A four-state model of the dipole moment μ_z of triplet NBr, bounded by hand

NBr has a bond of 1.79 Å, with z pointing from N to Br. Take the Coulomb Hamiltonian Ĥ of 12 electrons (30 more are frozen) in 8 orbitals: 8σ² 9σ² 10σ² 4π⁴ 5π² of Hartree–Fock (ROHF) in cc-pVTZ, and the virtual combination closest to the STO-3G space. A is the dipole moment μ_z, Σqz over all charges q, about the centre of nuclear charge (in D).

Keep only the ROHF determinant Φ and the normalized parts 10σ² → 11σ² of ĤΦ, 10σ → 11σ of AΦ and 10σ 4π → 5π 11σ of ĤΦ. In that order, rounding defines a finite model. With rows separated by semicolons, the energy above Φ's, in 0.01 Eh, is
H = [0, 12, 0, 10; 12, 96, −1, 9; 0, −1, 58, 0; 10, 9, 0, 94],
and A = 0.655 + 0.1B, with
B = [0, 0, 55, 0; 0, −17, 55, 0; 55, 55, −9, 31; 0, 0, 31, 65].
Enclose ⟨B⟩ in the lowest eigenvector ψ of H, whose eigenvalue is E₀. Bounds are rounded outwards.

The bounds on s² and 2sΔ, and the second proof's energy U, are rounded up before they are used. Widths and the percentage come from the printed numbers.

Without its first row and column, H has Gershgorin discs that start at 96 − 1 − 9 = 86, 58 − 1 = 57 and 94 − 9 = 85. By interlacing, its second eigenvalue is at least β = 57. The discs of B give −150 ≤ B ≤ 132. A trial vector with mean energy U and variance σ² is within an angle of ψ whose sine s obeys s² ≤ σ²/(σ² + (β − U)²). If B has mean b and variance Δ² in it, splitting ψ along and across it gives b − 2sΔ − s²(b + 150) ≤ ⟨B⟩ ≤ b + 2sΔ + s²(132 − b).

Φ itself has U = b = 0, σ² = 12² + 10² = 244 and Δ² = 55² = 3025. So s² ≤ 244/(244 + 57²) ≈ 0.0699, 2sΔ ≤ 29.1, and ⟨B⟩ lies in [−40, 39].

First-order perturbation theory gives (1, −12/96, 0/58, −10/94), and 20 times that rounds to v = (20, −2, 0, −2). Then v·v = 408, Hv = (−44, 30, 2, −6) and Bv = (0, 34, 928, −130), so U = −928/408 ≈ −2.27451, σ² = 2876/408 − U² ≈ 1.8756, b = 192/408 ≈ 0.471 and Δ² = 879240/408 − b² ≈ 2155. So s² ≤ 1.8756/(1.8756 + 59.275²) ≈ 0.000534, 2sΔ ≤ 2.15, and ⟨B⟩ lies in [−1.8, 2.7].

Correcting each entry but the first by its residual over H_ii − U gives (20, −2 − 25.5/98.3, −2/60.3, −2 + 10.5/96.3), and 5 times that rounds to v = (100, −11, 0, −9). Then v·v = 10202, Hv = (−222, 63, 11, 55) and Bv = (0, 187, 4616, −585), so U = −23388/10202 ≈ −2.292492, σ² = 56399/10202 − U² ≈ 0.27271, b = 3208/10202 ≈ 0.314 and Δ² = 21684650/10202 − b² ≈ 2125. So s² ≤ 0.27271/(0.27271 + 59.292²) ≈ 7.76×10⁻⁵, 2sΔ ≤ 0.813, and ⟨B⟩ lies in [−0.6, 1.2].

A second proof needs no gap. If H + λB − L is positive, its mean in ψ gives λ⟨B⟩ ≥ L − E₀ ≥ L − U, with U = −2.2924 from the last v. Each L is just under the lowest eigenvalue of H + λB, found numerically, at the best of 12 round λ of each sign. For λ = 0.01 and L = −2.297 that matrix is [2.297, 12, 0.55, 10; 12, 98.127, −0.45, 9; 0.55, −0.45, 60.207, 0.31; 10, 9, 0.31, 96.947]. Eliminating from the last row up, exactly but shown rounded, leaves [1.26551, 11.07166, 0.51802; 11.07166, 97.29149, −0.47878; 0.51802, −0.47878, 60.20601], then [1.26105, 11.07578; 11.07578, 97.28768], and finally 1.26105 − 11.07578²/97.28768 ≈ 0.0001. All pivots are positive, so ⟨B⟩ ≥ (−2.297 + 2.2924)/0.01 = −0.46.

For λ = −0.01 and L = −2.3003 that matrix is [2.3003, 12, −0.55, 10; 12, 98.4703, −1.55, 9; −0.55, −1.55, 60.3903, −0.31; 10, 9, −0.31, 95.6503]. Eliminating from the last row up, exactly but shown rounded, leaves [1.25482, 11.05907, −0.51759; 11.05907, 97.62347, −1.52083; −0.51759, −1.52083, 60.3893], then [1.25039, 11.04604; 11.04604, 97.58516], and finally 1.25039 − 11.04604²/97.58516 ≈ 5×10⁻⁵. All pivots are positive, so ⟨B⟩ ≤ (−2.3003 + 2.2924)/(−0.01) = 0.79.

The second proof's interval is 1.4 times narrower than the first proof's best. Together they put ⟨B⟩ in [−0.46, 0.79], and this model's ⟨A⟩ in [0.609, 0.734] D. Diagonalization (uncertified) gives E₀ = −2.2951, a second eigenvalue of 58.0 against β = 57, and ⟨B⟩ = 0.169, of whose size the width is 740%. With all ³A₂ states of these orbitals, ⟨A⟩ would be 1.08; the bounds cover neither the truncation nor the rounding.